Order of two Bloch levels at Z in a tetragonal lattice with space group P4̄2₁m

A particle in the infinite continuum has H = −∇² + V, with

V = 0.2 C₁ − 0.1 C₂ − 0.3 C₃
C₁ = cos z
C₂ = cos x sin z − cos y sin z
C₃ = sin x sin y sin z

The coordinates are the phases bᵢ·r of the cell's reciprocal basis, so ∇² = ∂x² + ∂y² + 0.75∂z², with energies in units of ħ²b₁²/2m. Reciprocal vectors G = (h, j, l) have integer entries, and |G|² = h² + j² + 0.75l².

At Bloch vector k = (0, 0, 1/2), sector A is even under (x, y, z) → (−y + π, −x + π, z) and (−y, x, −z). Sector B is even under (−y + π, −x + π, z), and odd under (−y, x, −z). Bound their lowest levels, E_A and E_B, and Δ = E_B − E_A.

Bounds are rounded outwards (lower ones down, upper ones up). Percentages and bounds on Δ come from the printed numbers.

Term by term V ≥ −(0.2×1 + 0.1×2 + 0.3×1) = −0.7, and subdividing the cell proves V ≥ v = −0.389.

Sector A has symmetrized waves of kinetic energy 0.1875, 1.1875, 1.6875, …, of which nine are needed.

function | kinetic energy t | mean square
f₁ = cos(z/2) | 0.1875 | 1/2
f₂ = cos x sin(z/2) − cos y sin(z/2) | 1.1875 | 1/2
f₃ = cos(3z/2) | 1.6875 | 1/2
f₄ = sin x sin y sin(z/2) | 2.1875 | 1/8
f₅ = cos x sin(3z/2) − cos y sin(3z/2) | 2.6875 | 1/2
f₆ = sin x sin y sin(3z/2) | 3.6875 | 1/8
f₇ = cos(5z/2) | 4.6875 | 1/2
f₈ = cos x sin(5z/2) − cos y sin(5z/2) | 5.6875 | 1/2
f₉ = sin x sin y sin(5z/2) | 6.6875 | 1/8

C₁f₁ = (1/2) f₁ + (1/2) f₃
C₂f₁ = (1/2) f₂ + (1/2) f₅
C₃f₁ = (1/2) f₄ + (1/2) f₆
Vf₁ = 0.1 f₁ − 0.05 f₂ + 0.1 f₃ − 0.15 f₄ − 0.05 f₅ − 0.15 f₆
C₁f₃ = (1/2) f₁ + (1/2) f₇
C₂f₃ = −(1/2) f₂ + (1/2) f₈
C₃f₃ = −(1/2) f₄ + (1/2) f₉
Vf₃ = 0.1 f₁ + 0.05 f₂ + 0.15 f₄ + 0.1 f₇ − 0.05 f₈ − 0.15 f₉

So f₁ has energy θ = 0.1875 + 0.1 = 0.2875, and squared couplings (after normalization) w₂ = 0.05² = 0.0025, w₃ = 0.1² = 0.01, w₄ = 0.15²/4 = 0.005625, w₅ = 0.05² = 0.0025 and w₆ = 0.15²/4 = 0.005625. Orthogonal to f₁ and f₃, H ≥ t + v ≥ 1.1875 − 0.389 = 0.7985. So E = 0.2676 is a lower bound if the Schur complement of H − E on f₁ and f₃ is nonnegative. Each other function lowers that by at most the product of its couplings over t + v − E, which leaves 1/2 × [[a, b], [b, c]], with
a = 0.0199 − 0.0025/0.5309 − 0.005625/1.5309 − 0.0025/2.0309 − 0.005625/3.0309 ≥ 0.00842
c = 1.4199 − 0.0025/0.5309 − 0.005625/1.5309 − 0.01/4.0309 − 0.0025/5.0309 − 0.005625/6.0309 ≥ 1.4076
|b| = |0.1 + 0.0025/0.5309 + 0.005625/1.5309| ≤ 0.10839
As a > 0 and ac ≥ b², E_A ≥ 0.2676. From above, f₁ + u f₃ has energy (0.2875 + 0.2 u + 1.6875 u²)/(1 + u²), and u = −0.071 gives E_A ≤ 0.2804.

Sector B starts at t = 0.1875, 1.1875, 1.6875, …, of which nine are needed.

function | t | mean square
g₁ = sin(z/2) | 0.1875 | 1/2
g₂ = cos x cos(z/2) − cos y cos(z/2) | 1.1875 | 1/2
g₃ = sin(3z/2) | 1.6875 | 1/2
g₄ = sin x sin y cos(z/2) | 2.1875 | 1/8
g₅ = cos x cos(3z/2) − cos y cos(3z/2) | 2.6875 | 1/2
g₆ = sin x sin y cos(3z/2) | 3.6875 | 1/8
g₇ = sin(5z/2) | 4.6875 | 1/2
g₈ = cos x cos(5z/2) − cos y cos(5z/2) | 5.6875 | 1/2
g₉ = sin x sin y cos(5z/2) | 6.6875 | 1/8

C₁g₁ = −(1/2) g₁ + (1/2) g₃
C₂g₁ = (1/2) g₂ − (1/2) g₅
C₃g₁ = (1/2) g₄ − (1/2) g₆
Vg₁ = −0.1 g₁ − 0.05 g₂ + 0.1 g₃ − 0.15 g₄ + 0.05 g₅ + 0.15 g₆
C₁g₃ = (1/2) g₁ + (1/2) g₇
C₂g₃ = (1/2) g₂ − (1/2) g₈
C₃g₃ = (1/2) g₄ − (1/2) g₉
Vg₃ = 0.1 g₁ − 0.05 g₂ − 0.15 g₄ + 0.1 g₇ + 0.05 g₈ + 0.15 g₉

Here θ = 0.1875 − 0.1 = 0.0875, and w₂ = 0.05² = 0.0025, w₃ = 0.1² = 0.01, w₄ = 0.15²/4 = 0.005625, w₅ = 0.05² = 0.0025 and w₆ = 0.15²/4 = 0.005625. Keeping g₁ and g₃, with E = 0.0725 below 1.1875 − 0.389:
a = 0.015 − 0.0025/0.726 − 0.005625/1.726 − 0.0025/2.226 − 0.005625/3.226 ≥ 0.00543
c = 1.615 − 0.0025/0.726 − 0.005625/1.726 − 0.01/4.226 − 0.0025/5.226 − 0.005625/6.226 ≥ 1.60454
|b| = |0.1 − 0.0025/0.726 − 0.005625/1.726| ≤ 0.0933
As a > 0 and ac ≥ b², E_B ≥ 0.0725. From above, g₁ + u g₃ has energy (0.0875 + 0.2 u + 1.6875 u²)/(1 + u²), and u = −0.062 gives E_B ≤ 0.0813.

So far −0.2079 ≤ Δ ≤ −0.1863, which already puts B lower. Now let P project on a sector's n functions of least kinetic energy, listed above or not. Ritz's upper bound ignores the rest. Schur's lower bound keeps the couplings to them, but lowers V to −0.389 among them. Aronszajn's lowers W = V + 0.389 ≥ 0 to WP(PWP)⁻¹PW, and also bounds the second level, which Temple's inequality needs.

sector | n | Ritz (upper) | Schur | Aronszajn | Temple | (upper − best lower)/splitting | time
A | 1 | 0.288 | 0.266 | 0.267 | 0.237 | 11% | 5 ms
A | 3 | 0.2769 | 0.2698 | 0.2700 | 0.2592 | 3.5% | 4 ms
A | 8 | 0.271095 | 0.271054 | 0.271054 | 0.270838 | 0.021% | 5 ms
A | 18 | 0.2710585 | 0.2710569 | 0.2710569 | 0.2710424 | 0.00081% | 6 ms
B | 1 | 0.088 | 0.069 | 0.070 | 0.051 | 9.2% | 4 ms
B | 3 | 0.0795 | 0.0735 | 0.0736 | 0.0680 | 3.0% | 4 ms
B | 8 | 0.074426 | 0.074400 | 0.074400 | 0.074310 | 0.013% | 4 ms
B | 18 | 0.0744031 | 0.0744017 | 0.0744017 | 0.0743936 | 0.00071% | 6 ms

Hence −0.1966568 ≤ Δ ≤ −0.1966538, and B is lower. Among all the levels at this k (uncertified), E_A is band 2 and E_B is band 1.

First-order perturbation theory gives Δ = −0.2. Second order gives 0.2875 − 0.0025/1 − 0.01/1.5 − 0.005625/2 − 0.0025/2.5 − 0.005625/3.5 ≈ 0.2729 for A, which is provably too high, by about 0.94% of |Δ|. For B it gives 0.0875 − 0.0025/1 − 0.01/1.5 − 0.005625/2 − 0.0025/2.5 − 0.005625/3.5 ≈ 0.0729, which is provably too low, by about 0.76% of |Δ|.

Against E_A ≈ 0.27105699 (from a more precise calculation), at n = 8 the Ritz value, 0.27109438, is 0.00003739 too high and the Schur bound, 0.27105428, is 0.00000271 too low. The omitted part of the state has mean kinetic energy 5.7 and mean potential −0.03 (uncertified), where the bound assumes −0.389. Giving every omitted function the least of their kinetic energies, 4.1875, makes the Schur bound 0.27103584, which multiplies its error by 7.8. Using the floor −0.7 instead makes the Schur bound 0.27105158, which multiplies its error by 2.0.